Casimir inequalities for the spin-(1, ½, 1) Heisenberg three-leg triangular strip

Each cell n ∈ ℤ has spins aₙ, bₙ and cₙ of lengths 1, ½ and 1 (ħ = 1), and

H = Σₙ [2 (aₙ·aₙ₊₁ + bₙ·bₙ₊₁ + cₙ·cₙ₊₁) + aₙ·bₙ + bₙ·cₙ + bₙ·aₙ₊₁ + cₙ·bₙ₊₁].

Bound the ground-state energy per cell, e, in exact rationals by adding angular momenta.

Bounds and percentage ranges are rounded outwards (lower ends down, upper ends up), but a fraction's decimal after ≈ is rounded to the nearest. The gap and percentages come from the printed bounds.

Averaged over n, let x = ⟨aₙ·aₙ₊₁ + cₙ·cₙ₊₁⟩/2, y = ⟨bₙ·bₙ₊₁⟩ and z = ⟨aₙ·bₙ + bₙ·cₙ + bₙ·aₙ₊₁ + cₙ·bₙ₊₁⟩/4, so that e = 4x + 2y + 4z. A block here is two groups of spins, with one coupling inside each and one between them. The pairs in a group of total length A add up to [A(A + 1) − Σs(s + 1)]/2, and groups of lengths A ≥ B have a scalar product in [−B(A + 1), AB]. A block's lowest level, averaged over its images under the lattice's symmetries, is a linear inequality on the means, and a linear program combines these.

Single bonds give x ≥ −2, y ≥ −3/4 and z ≥ −1, so e ≥ −8 − 3/2 − 4 = −27/2 = −13.5.

Blocks of three spins:
- a₂·(a₁ + a₃) ≥ −1×(2 + 1), so x ≥ −3/2 (the last optimum had −2).
- (a₁ + b₁ + a₂)² ≥ 3/4 (spin ½ or more) puts its three pairs' sum at or above (3/4 − 2×2 − 3/4)/2, so x + 2z ≥ −2 (was −4).
- b₂·(b₁ + b₃) ≥ −½×(1 + 1), so y ≥ −1/2 (was −3/4).
Then e = 2x + 2(x + 2z) + 2y ≥ −3 − 4 − 1 = −8. An optimal point is x = −3/2, y = −1/2, z = −1/4.

Blocks of four spins:
- With b₁ + b₂ of length 0 or 1, (b₁ + b₂)·(c₁ + a₂) + 3 b₁·b₂ is at least 0 − 9/4 = −9/4 or −3 + 3/4 = −9/4, so 3y + 4z ≥ −9/4 (was −5/2).
Then e = (10/3)x + (2/3)(x + 2z) + (2/3)(3y + 4z) ≥ −5 − 4/3 − 3/2 = −47/6 ≈ −7.8333. An optimal point is x = −3/2, y = −5/12, z = −1/4. Such blocks of five or six gain nothing in x, y and z alone.

Bring in the uncoupled p = ⟨aₙ·bₙ₊₁ + bₙ·cₙ₊₁ + bₙ·aₙ₊₂ + cₙ·bₙ₊₂⟩/4 and q = ⟨aₙ·aₙ₊₂ + cₙ·cₙ₊₂⟩/2, which must cancel in the end:
- With a₁ + b₁ + b₂ + a₃ of length 0, 1, 2 or 3, 3 a₂·(a₁ + b₁ + b₂ + a₃) + a₁·b₁ + a₁·b₂ + a₁·a₃ + b₁·b₂ + b₁·a₃ + b₂·a₃ is at least 0 − 11/4 = −11/4, −6 − 7/4 = −31/4, −9 + 1/4 = −35/4 or −12 + 13/4 = −35/4, so 6x + y + 8z + 2p + q ≥ −35/4.
- With a₁ + a₃ of length 0, 1 or 2, 2 a₂·(a₁ + a₃) + a₁·a₃ is at least 0 − 2 = −2, −4 − 1 = −5 or −6 + 1 = −5, so 4x + q ≥ −5.
- With b₁ + b₂ of length 0 or 1, −a₁·(b₁ + b₂) + b₁·b₂ is at least 0 − 3/4 = −3/4 or −1 + 1/4 = −3/4, so y − z − p ≥ −3/4.
- With a₁ + b₁ of length ½ or 3/2, −3 a₃·(a₁ + b₁) + 2 a₁·b₁ is at least −3/2 − 2 = −7/2 or −9/2 + 1 = −7/2, so 2z − 3p − 3q ≥ −7/2.
Then e = (14/31)(6x + y + 8z + 2p + q) + (10/31)(4x + q) + (44/31)y + (4/31)(y − z − p) + (8/31)(2z − 3p − 3q) ≥ −245/62 − 50/31 − 22/31 − 3/31 − 28/31 = −451/62 ≈ −7.2742. An optimal point is x = −351/248, y = −1/2, z = −19/124, p = 25/62, q = 41/62.

All two-group blocks of up to six among seven consecutive spins (ordered a₁, b₁, c₁, a₂, …), with 9 unknowns, give e ≥ −639/88 ≈ −7.2614 from 6 inequalities, a separate certificate that is not printed. The uncoupled p and q were picked with hindsight, by trying subsets of the means in this program's certificate.

From above, take products of blocks in which two groups at full length are coupled to their least total spin. The projection theorem gives the moments, and a bond between blocks has their product. Periods of 1, 2 and 3 cells were searched.
- Single spins, repeated every two cells: point a₁, b₂, c₂ up and b₁, c₁, a₂ down. Then x = −1, y = −1/4 and z = (−4×1/2 + 4×1/2)/8 = 0, so e ≤ −9/2 = −4.5.
- Pairs, repeated every two cells: couple b₁ with b₂ to a singlet, so that ⟨b₁·b₂⟩ = −3/4; point a₁, c₁ up and a₂, c₂ down. Then x = −1, y = (−3/4 + 0)/2 = −3/8 and z = 0, so e ≤ −19/4 = −4.75.
- Up to four spins: nothing lower was found.

Numerically, weighted clusters of 9 spins certify e ≥ −7.100 (0.2 s for the best cluster tried), and a matrix-product state of bond dimension 32 certifies e ≤ −6.492 (2 s). The gap between the rational bounds −639/88 (from all two-group blocks) and −19/4 is 2.51, about 39% of |e| ≈ 6.492. By the numerical bounds, the rational lower bound's own error is 6 to 31% of that gap.

The matrix-product state has x = −1.3716, y = −0.4048, z = −0.0490, p = 0.0758 and q = 0.6973 (uncertified). Its excess over −451/62, which includes its own error, is the sum of each inequality's slack times its multiplier:

inequality | slack | multiplier | product
6x + y + 8z + 2p + q ≥ −35/4 | 0.5725 | 14/31 | 0.2585
4x + q ≥ −5 | 0.2109 | 10/31 | 0.0680
y ≥ −1/2 | 0.0952 | 44/31 | 0.1351
y − z − p ≥ −3/4 | 0.3184 | 4/31 | 0.0411
2z − 3p − 3q ≥ −7/2 | 1.0827 | 8/31 | 0.2794

These products, from the rounded means, add up to 0.7821.

With coupling J on the z bonds, e = 4x + 2y + 4Jz. Keep to coupled pairs. Other blocks then matter too:
- With a₁ + a₂ of length 0, 1 or 2, 4 b₁·(a₁ + a₂) + a₁·a₂ is at least 0 − 2 = −2, −4 − 1 = −5 or −6 + 1 = −5, so x + 8z ≥ −5.

J | optimal x, y, z | e ≥
0 to 2/3 | −3/2, −1/2, −3/16 | −7 − (3/4)J
2/3 to 8/3 | −3/2, −5/12, −1/4 | −41/6 − J
8/3 to 8 | −1, −1/12, −1/2 | −25/6 − 2J